Anisotropic Rabi model with a Kerr term: lowest level of a sector

A doublet (σz = ±1, σ₊ = σ₋† = |↑⟩⟨↓|) couples to an untruncated oscillator a. In units of a's quantum,
H = a†a + 0.1σz + 0.5a†²a² + 1.5(aσ₊ + a†σ₋) + (a†σ₊ + aσ₋).
Enclose the lowest energy E among the states that H connects to |0,↓⟩ (no quanta).

Bounds are rounded outwards (lower ones down, upper ones up). Gaps, misses and percentage errors come from the printed numbers.

aσ₊ annihilates |0,↓⟩, and a†σ₊ and a†σ₋ alternately generate |0,↓⟩, |1,↑⟩, |2,↓⟩, |3,↑⟩, |4,↓⟩, …. In this chain d(n) = ⟨n|H|n⟩ and β(n) = ⟨n−1|H|n⟩², counting sites from 0.
|2j,↓⟩: d(2j) = 2j − 0.1 + 0.5(2j)(2j−1) = 2j² + j − 0.1, β(2j) = 2.25(2j).
|2j+1,↑⟩: d(2j+1) = (2j+1) + 0.1 + 0.5(2j+1)(2j) = 2j² + 3j + 1.1, β(2j+1) = 2j+1.
Thus d = −0.1, 1.1, 2.9, 6.1, 9.9, 15.1, 20.9, 28.1, … and β = 0, 1, 4.5, 3, 9, 5, 13.5, 7, ….

For any weight q > 0, a link can lower the energy by at most qψ(n)² + (β/q)ψ(n−1)², by a completed square. So H ≥ diag R, with R(n) = d(n) − q(n) − β(n+1)/q(n+1) and q(0) = 0. The weights q(2j) = 1.5(2j) and q(2j+1) = 0.8(2j+1) give
R(2j) = 2j² + j − 0.1 − 1.5(2j) − 1.25 = 2j² − 2j − 1.35,
R(2j+1) = 2j² + 3j + 1.1 − 0.8(2j+1) − 1.5 = 2j² + 1.4j − 1.2.
So R = −1.35, −1.2, −1.35, 2.2, 2.65, … and E ≥ R(0) = −1.35.

Now keep sites 0 to 5 exact. For the tail, q(2j) = 2(2j) and q(2j+1) = 2(2j+1) give
R(2j) = 2j² + j − 0.1 − 2(2j) − 0.5 = 2j² − 3j − 0.6,
R(2j+1) = 2j² + 3j + 1.1 − 2(2j+1) − 1.125 = 2j² − j − 2.025.
Beyond site 5, R(n) ≥ R(6) = 8.4 ≥ x = −1.133, so there the pivots of H − x, eliminated inwards by p(n) = d(n) − x − β(n+1)/p(n+1), are at least q(n). From q(6) = 12, rounding down:
p(5): 16.233 − 13.5/12 → 15.108
p(4): 11.033 − 5/15.108 → 10.702
p(3): 7.233 − 9/10.702 → 6.392
p(2): 4.033 − 3/6.392 → 3.563
p(1): 2.233 − 4.5/3.563 → 0.97
p(0): 1.033 − 1/0.97 → 0.002
All are positive, so E ≥ −1.133. The state ψ = (48, −50, 30, −8, 2) has Σψ² = 5772 and Σdψ² = −230.4 + 2750 + 2610 + 390.4 + 39.6 = 5559.6, and the links subtract 2(2400√1 + 1500√4.5 + 240√3 + 16√9) ≥ 12091.3, so ⟨H⟩ ≤ (5559.6 − 12091.3)/5772 ≤ −1.131.

The coupling lowers the level by S = d(0) − E ≈ 1.03. Each row is a separate certificate, whose pivots keep more digits than the worked ones.
last site kept | lower (pivots) | upper (chain cut there) | gap/S | time
1 | −1.60 (tail) | −0.66 | 0.91 | 4 ms
2 | −1.137 | −1.067 | 0.068 | 3 ms
3 | −1.136 | −1.123 | 0.013 | 3 ms
4 | −1.13221 | −1.13176 | 4.4e-4 | 3 ms
6 | −1.13204210 | −1.13204184 | 2.5e-7 | 4 ms
7 | −1.1320419690 | −1.1320419640 | 4.9e-9 | 5 ms
(tail): set by the least R further out.

The bound −1.35 misses by 21% of S, of which 50% is ⟨R⟩ − R(0) and 50% the dropped squares. Uncertified, ⟨a†a⟩ ≈ 0.773 and ⟨σz⟩ ≈ −0.116.

Second-order perturbation theory about site 0 gives −0.1 − 1/1.2 ≈ −0.933, which is too high by 19% of S. Fourth order adds (1/1.2²)(1/1.2 − 4.5/3) ≈ −0.463, and the sum, −1.396, is too low by 26% of S. Without the odd links (rotating-wave approximation) the lowest level is in the pair |1,↑⟩, |2,↓⟩, at 2 − √(0.9² + 4.5) ≈ −0.3043, which is too high by 80% of S.

With the couplings scaled by λ, new round weights, and the miss and S taken from each row's upper bound:
λ | bound from the least R | E | its miss/S
0.25 | −0.16250 | [−0.15385, −0.15384] | 16%
0.5 | −0.3500 | [−0.3333, −0.3332] | 7.2%
1.5 | −3.100 | [−2.321, −2.320] | 35%
2 | −4.500 | [−3.707, −3.706] | 22%
3 | −7.650 | [−6.889, −6.888] | 11%